Temple and Lehmann bounds for a linear potential with an exponential centre in the s wave

In the continuum in three dimensions, H = −∇² + V(r) (ħ = 1, mass ½), with V(r) = r + e^(−3r). Bound the lowest level E with ℓ = 0, using N-term polynomials in r times r e^(−0.9r) or in r² times r e^(−0.25r²) as reduced radial functions. Errors are relative to the kinetic energy.

Bounds are rounded outwards (lower ones down, upper ones up), and Temple's parameter ρ is rounded down. Errors and the gap come from the printed numbers.

Temple's bound, E ≥ ⟨H⟩ − σ²/(ρ − ⟨H⟩) with σ² = ⟨H²⟩ − ⟨H⟩², follows from (H − E)(H − ρ) ≥ 0. It needs a ρ above ⟨H⟩ and no higher than the rest of this sector's spectrum. Interval arithmetic shows V ≥ 6.3859 − 0.00061875/sinh²(0.25r) − 5.7204 sech²(0.25r). That Pöschl–Teller potential, a constant plus α²s(s − 1)/sinh²(αr) − α²b(b + 1) sech²(αr) with α = 0.25, s = 0.99 and b = 9.08, adds −α²(b − s − 2n)² to that constant for n nodes. It therefore has its second level at 6.3859 − (0.25·6.09)² ≈ 4.068, so take ρ = 4.06. For reference, node counting gives 2.37823440 < E < 2.37823441, with a kinetic energy near 0.751. The tables give the N-term Ritz upper bound, that state's variance and Temple bound, and Lehmann's lower bound. Brackets give errors from the middle of the node count's interval.

For u = r e^(−0.9r), Hu/u = 1.8/r − 0.81 + r + e^(−3r). ⟨1/r⟩ = 0.9, ⟨r⟩ = 5/3 ≈ 1.66667 and ⟨e^(−3r)⟩ = 27/512 ≈ 0.0527344, so ⟨H⟩ ≈ 2.52940. The square is 3.24/r² − 2.916/r + 4.2561 − 1.62r + r² + 3.6e^(−3r)/r − 1.62e^(−3r) + 2r e^(−3r) + e^(−6r), so ⟨H²⟩ ≈ 5.2488 − 2.6244 + 4.2561 − 2.7000 + 3.7037 + 0.4556 − 0.0854 + 0.0659 + 0.0123 ≈ 8.333 and σ² ≈ 1.935. Temple subtracts 1.935/1.531 ≈ 1.264.
With u normalized and ru added, the matrices of 1, H and H² are S ≈ [[1, 1.66667], [1.66667, 3.7037]], H ≈ [[2.5294, 4.18666], [4.18666, 11.3155]] and G ≈ [[8.33261, 9.50347], [9.50347, 40.0984]]. From the unrounded entries, Ritz's equation is λ² − 7.26639λ + 11.9808 ≈ 0. Lehmann's bound, the best Temple bound in the span, is the root below ρ of det(G − ρH − λ(H − ρS)), here λ² − 23.4519λ + 46.7046 ≈ 0.
N | Ritz | its σ² | its Temple bound | Lehmann
1 | 2.530 (20%) | 1.93 | 1.26 (149%) | 1.26 (149%)
2 | 2.529 (20%) | 1.82 | 1.34 (138%) | 2.197 (24%)
3 | 2.4167 (5.1%) | 0.215 | 2.285 (12%) | 2.356 (3.0%)
4 | 2.3831 (0.65%) | 0.134 | 2.303 (10%) | 2.361 (2.3%)
6 | 2.3806 (0.31%) | 0.0730 | 2.337 (5.5%) | 2.3755 (0.36%)
8 | 2.378293 (0.0078%) | 0.00187 | 2.3771 (0.15%) | 2.37794 (0.039%)
At N = 8 (40 ms), the Ritz state's innermost 1% of probability carries 67% of σ², and its outermost 1% carries 21%.

For u = r e^(−0.25r²), Hu/u = 1.5 + r − 0.25r² + e^(−3r). ⟨r⟩ = 2√2/√π ≈ 1.595769, ⟨r²⟩ = 3 and ⟨e^(−3r)⟩ ≈ 0.03662528, so ⟨H⟩ ≈ 2.382394. The square is 2.25 + 3r + 0.25r² − 0.5r³ + 0.0625r⁴ + 3e^(−3r) + 2r e^(−3r) − 0.5r²e^(−3r) + e^(−6r), so ⟨H²⟩ ≈ 2.25000 + 4.78731 + 0.75000 − 3.19154 + 0.93750 + 0.10988 + 0.05545 − 0.01335 + 0.00636 ≈ 5.69161 and σ² ≈ 0.01581. Temple subtracts 0.01581/1.678 ≈ 0.009422.
Adding r²u gives S ≈ [[1, 3], [3, 15]], H ≈ [[2.38239, 7.15977], [7.15977, 46.5895]] and G ≈ [[5.69161, 17.2106], [17.2106, 157.401]]. From the unrounded entries, Ritz's equation is λ² − 6.561132λ + 9.955374 ≈ 0. Lehmann's is λ² − 7.382218λ + 11.88931 ≈ 0.
N | Ritz | its σ² | its Temple bound | Lehmann
1 | 2.3824 (0.55%) | 0.0158 | 2.3729 (0.71%) | 2.3729 (0.71%)
2 | 2.3824 (0.55%) | 0.0157 | 2.3730 (0.70%) | 2.3739 (0.58%)
3 | 2.378415 (0.024%) | 0.001354 | 2.37760 (0.084%) | 2.37773 (0.067%)
4 | 2.378314 (0.011%) | 0.000701 | 2.37789 (0.046%) | 2.37791 (0.043%)
6 | 2.3782398 (0.00072%) | 0.000160 | 2.378144 (0.012%) | 2.378145 (0.012%)
8 | 2.3782384 (0.00053%) | 0.000146 | 2.378151 (0.011%) | 2.378151 (0.011%)
At N = 8 (1.0 s), the Ritz state's innermost 1% of probability carries 74% of σ², and its outermost 1% carries under 1%.

With ρ = 4.06, the tables give at best 2.378151 ≤ E ≤ 2.3782384, a gap of 0.012%.